Lowest energy at 5 flux quanta per cell in a hexagonal lattice with plane group p3m1

A spinless charge in the infinite plane has H = (−i∇ − A)² + V, with

V = 0.1 C₁
C₁ = sin x − sin y − sin(x − y)

The coordinates are the phases bᵢ·r of the cell's reciprocal basis, so ∇² = ∂x² + ∂x∂y + ∂y², with energies in units of ħ²b₁²/2m. Reciprocal vectors G = (h, j) have integer entries, and |G|² = h² + hj + j². Lengths are in units of 1/b₁. The field B = curl A is uniform, and B times the cell's area is 2π × 5. Bound the bottom E₀ of the spectrum.

Bounds are rounded outwards (lower ones down, upper ones up) unless marked ≈, and the factors exp(−X/2) and √(1 − exp(−X)) below are rounded up. Percentages come from the printed numbers.

The cell's area is 4π²/√0.75, so B ≈ 0.68916112, and without V the Landau levels are (2n + 1)B. Term by term V ≥ −(0.1×3) = −0.3, and subdividing the cell proves V ≥ v = −0.26. Hence E₀ ≥ B + v ≥ 0.429. By the diamagnetic inequality, E₀ is also at least its value with no field, which plane waves put above −0.015. To mix the two, let K = (−i∇ − A)² ≥ B and write H = 0.9K + (0.1K + V). The bracket is at least the bottom of −0.1∇² + V, which plane waves put above −0.114. So E₀ ≥ 0.9B − 0.114 ≥ 0.506, better than either.

Let P project on the lowest Landau level. It turns a wave exp(iG·r) into exp(−X/2) times a unitary, with X = |G|²/2B. These are the waves of V and V²:

wave | G² | sum of coefficients' sizes ≤ | X | exp(−X/2) ≤
C₁ | 1 | 3 | 0.726 | 0.696
C₂ = cos x + cos y + cos(x − y) | 1 | 3 | 0.726 | 0.696
C₃ = cos(2x − y) + cos(x − 2y) + cos(x + y) | 3 | 3 | 2.18 | 0.337
C₄ = cos 2x + cos 2y + cos(2x − 2y) | 4 | 3 | 2.90 | 0.235

So ‖PVP‖ ≤ 0.3×0.696 = 0.2088. Each wave leaks out of the level with amplitude √(1 − exp(−X)), so the squared coupling to higher levels is at most (0.3×0.719)² ≤ 0.0466. It's also at most ‖PV²P‖, and
V² = 0.015 − 0.01 C₂ + 0.01 C₃ − 0.005 C₄
makes that at most 0.015 + 0.03×0.696 + 0.03×0.337 + 0.015×0.235 ≤ 0.0496. The two blocks of H are at least B − 0.2088 ≥ 0.4803 and 3B + v ≥ 1.8074. The 2×2 matrix with that diagonal and squared coupling 0.0466 gives E₀ ≥ 0.446, which is no improvement. From above, the level's Gaussian state damps each wave by exp(−X). Centred at (4/3, 2/3)π, where C₁ ≈ −2.60, it gives E₀ ≤ 0.564.

The unitaries for (1, 0) and (0, 1) commute up to exp(±2πi × 1/5), so they reduce to 5×5 clock and shift matrices, times phases exp(iθ₁) and exp(iθ₂). Now let P keep N levels. At each θ, Ritz's method gives an upper bound. Any E < (2N + 1)B + v is a lower one if no eigenvalue falls below it on subtracting [PV²P − (PVP)²]/[(2N + 1)B + v − E] (Schur). The best state's energy is stationary in θ, so a grid of half-spacing δ misses it by at most ½Σ|V(G)|(|h| + |j|)²δ² ≈ 0.300δ², an allowance that the lower bounds include.

N | (2N + 1)B + v | E₀ ≥ | E₀ ≤ | width/(B − E₀) | allowance for θ | time
1 | 1.81 | 0.5536 | 0.5610 | 5.5% | 4.1×10⁻⁵ | 1.0 s
2 | 3.19 | 0.55529 | 0.55606 | 0.58% | 4.5×10⁻⁶ | 1.1 s
4 | 5.94 | 0.555412 | 0.555431 | 0.014% | 4.5×10⁻⁶ | 1.7 s
8 | 11.46 | 0.5554139 | 0.5554185 | 0.0034% | 4.5×10⁻⁶ | 3.6 s

So 0.5554139 ≤ E₀ ≤ 0.5554185, and the lattice lowers the energy by between 0.1337426 and 0.1337473. The lowest level's upper bound alone finds 96% of the proved 0.1337426. At other fields:

flux quanta | B | E₀ | B − E₀
0 | 0 | [−0.015, −0.014] | [0.014, 0.015]
3 | 0.4135 | [0.315, 0.316] | [0.097, 0.099]
5 | 0.68916112 | [0.5554139, 0.5554185] | [0.1337426, 0.1337473]
10 | 1.3783 | [1.195, 1.196] | [0.182, 0.184]